Weighted cluster bounds for the Hubbard model on the diamond lattice at n = 1

Spin-½ electrons move on an infinite three-dimensional lattice with sites A and B in each cell. Each cell's bonds, with the far end's cell offset in brackets, are A–B, B–A(1,0,0), B–A(0,1,0), B–A(0,0,1). Each site has four bonds.

  H = −Σ_bonds t T_ij + Σ_sites (U/2) q_i²,

with T_ij = Σ_σ (c†_iσ c_jσ + h.c.) and q_i = n_i − 1. Here t = 1 and U = 2. There is n = 1 electron per site, and e is the ground-state energy per site. How well do clusters of 2 to 8 sites, and stars, bound e from below?

Bounds are rounded outwards (lower ones down, upper ones up), and levels are rounded down unless marked “about”. Unless stated otherwise, gaps and percentages come from the printed numbers.

Single bonds. Sharing each site's terms equally among its bonds writes H as a sum of two-site operators h.
  4 per cell: h = −T_12 + 0.25(q_1² + q_2²). Its covalent and even ionic singlets form [[0, −2], [−2, 0.5]]. With N = 0 to 4 electrons the lowest levels are 0.5, −0.75, 0.25 − 0.25√65 ≥ −1.7656, −0.75 and 0.5.
The minima add, so e ≥ 4 × (−1.7656)/2 = −3.5312.

Stars. Give each site its own terms and half of each of its bonds. Its neighbours then enter through a single orbital 2, with hopping ½√(Σt²).
  Σt² = 4 × 1², so h = −T_12 + q_1², with lowest levels 1, 0.5 − 0.5√5 ≥ −0.6181, 0.5 − 0.5√17 ≥ −1.5616, 0.5 − 0.5√5 ≥ −0.6181 and 1 for N = 0 to 4.
So e ≥ 2 × (−1.5616)/2 = −1.5616.

Upper bounds come from trial states. Uncorrelated sites, filled at random so as to minimize just the on-site terms, have energy 0. A Hartree–Fock state with no appreciable local spins and about equal densities on all sites gives e ≤ −1.2977. Separate rods holding 3/4 of the bonds, in matrix-product states of bond dimension 50, give e ≤ −0.9683. A gap is the distance from a lower bound to −1.2977, relative to the energy 1.2977 gained over the uncorrelated sites.

Anderson's clusters. Averaging a ground state over the lattice's symmetries keeps its energy and gives equivalent terms equal means. All sites are equivalent. So if a cluster operator h has the same total coefficient, for each type of term, as one cell of H, then 2e = ⟨h⟩, which is at least the lowest level λ of h over all sectors of particle number and Sᶻ. Particle–hole symmetry makes a chemical potential unnecessary. A cluster's means refer to the lowest state of h, or to a mixture if there are several. The table gives the lower bound on e when each total is shared equally, and when the shares are optimized. Sites are named by position, so B100 is site B of cell (1,0,0).
row | sites | shape | bonds | largest sector | equal weights | optimized | gap | seconds
(a) | A000 B000 A001 | path | 2 | 9 | −2.4383 | −2.3723 | 83% | 0.1
(b) | A000 B000 A001 A010 | star | 3 | 36 | −1.9949 | −1.8630 | 44% | <0.1
(c) | A000 B000 A001 A010 A100 | star | 4 | 100 | −1.7390 | −1.5616 | 20% | 0.1
(d) | B000 A001 B001 A010 B010 A011 | 6-ring | 6 | 400 | −2.2004 | −2.2004 | 70% | 0.1
(e) | A000 B000 A001 B001 A010 A100 | tree | 5 | 400 | −1.9681 | −1.5616 | 20% | 0.8
(f) | A001 B001 B010 A011 B100 A101 A110 | 6-ring, one dangling site | 7 | 1225 | −2.0539 | −1.8630 | 44% | 3
(g) | A001 B001 A002 B010 A011 B011 A101 | tree | 6 | 1225 | −1.8611 | −1.5616 | 20% | 3
(h) | B000 A001 B001 A010 B010 B100 A101 A110 | 8-ring | 8 | 4900 | −1.9881 | −1.9881 | 53% | 2
(i) | A011 B011 A012 A021 B101 B110 A111 B111 | tree | 7 | 4900 | −1.7514 | −1.5533 | 20% | 5
With equal weights (d), (e), (f), (g), (h) and (i) each lose to some smaller cluster. Optimized, (c) with 5 sites beats every equal-weight row. At equal size, optimized (e) beats (d), (g) beats (f) and (i) beats (h) despite having fewer bonds.

Number the sites as listed, from 1. Row (a) has bonds 12 23. Its optimized weights round to
  h = −4(T_12 + T_23)/2 + 2 q_2².
With 0, 1, 2, … electrons the lowest levels are about 2.00, −2.00, −4.745, −4.745, −4.745, −2.00, 2.00. The proved minimum gives e ≥ −4.7446/2 = −2.3723.

Row (b) has bonds 12 23 24. Its optimized weights round to
  h = −4(T_12 + T_23 + T_24)/3 + 2 q_2².
The levels are about 2.00, −1.52, −3.726, −3.726, −3.726, −3.726, −3.726, −1.52, 2.00. The proved minimum gives e ≥ −3.7259/2 ≥ −1.8630.

Row (c) has bonds 12 23 24 25. Its optimized weights round to
  h = −4(T_12 + T_23 + T_24 + T_25)/4 + 2 q_2².
The levels are about 2.00, −1.24, −3.123, −3.123, −3.123, −3.123, −3.123, −3.123, −3.123, −1.24, 2.00. The proved minimum gives e ≥ −3.1232/2 = −1.5616.

Row (i) has bonds 12 23 24 27 57 67 78. In its certificate, h is the sum over rows of the coefficient times the average of the operators.
operators | equal share | mean at equal shares (uncertified) | optimized coefficient, rounded
T_ij, total −4:
  T_12, T_23, T_24, T_57, T_67, T_78 | 6/7 | 1.09 | −2.98
  T_27 | 1/7 | 0.57 | −1.02
q_i², total 2:
  q_1², q_3², q_4², q_5², q_6², q_8² | 3/4 | 0.23 | 0
  q_2², q_7² | 1/4 | 0.46 | 2
The levels are about 2.00, −0.34, −2.11, −2.63, −3.107, −3.107, −3.107, −3.107, −3.107, −3.107, −3.107, −3.107, −3.107, −2.63, −2.11, −0.34, 2.00. The proved minimum gives e ≥ −3.1066/2 = −1.5533. Equal weights let ⟨T_12⟩ exceed ⟨T_27⟩ by 0.52, and the optimum brings both to about 0.97.

Reweighting (i) gains 0.1981, or 44% of its gap at equal weights. By the unrounded bounds of separate runs, reweighting only q_i² gives 68% of that gain and only T_ij gives 25%.

The gap 0.2556 of (i) splits among the terms of H by the difference of their uncertified means:
term | coefficient per site | mean in the bound | in the best trial state | part of the gap
T_ij | −2 | 0.974 | 0.899 | 0.150
q_i² | 1 | 0.394 | 0.500 | 0.106

Result: −1.5533 ≤ e ≤ −1.2977, a gap of 20%. The lower bound comes from row (i), as worked above.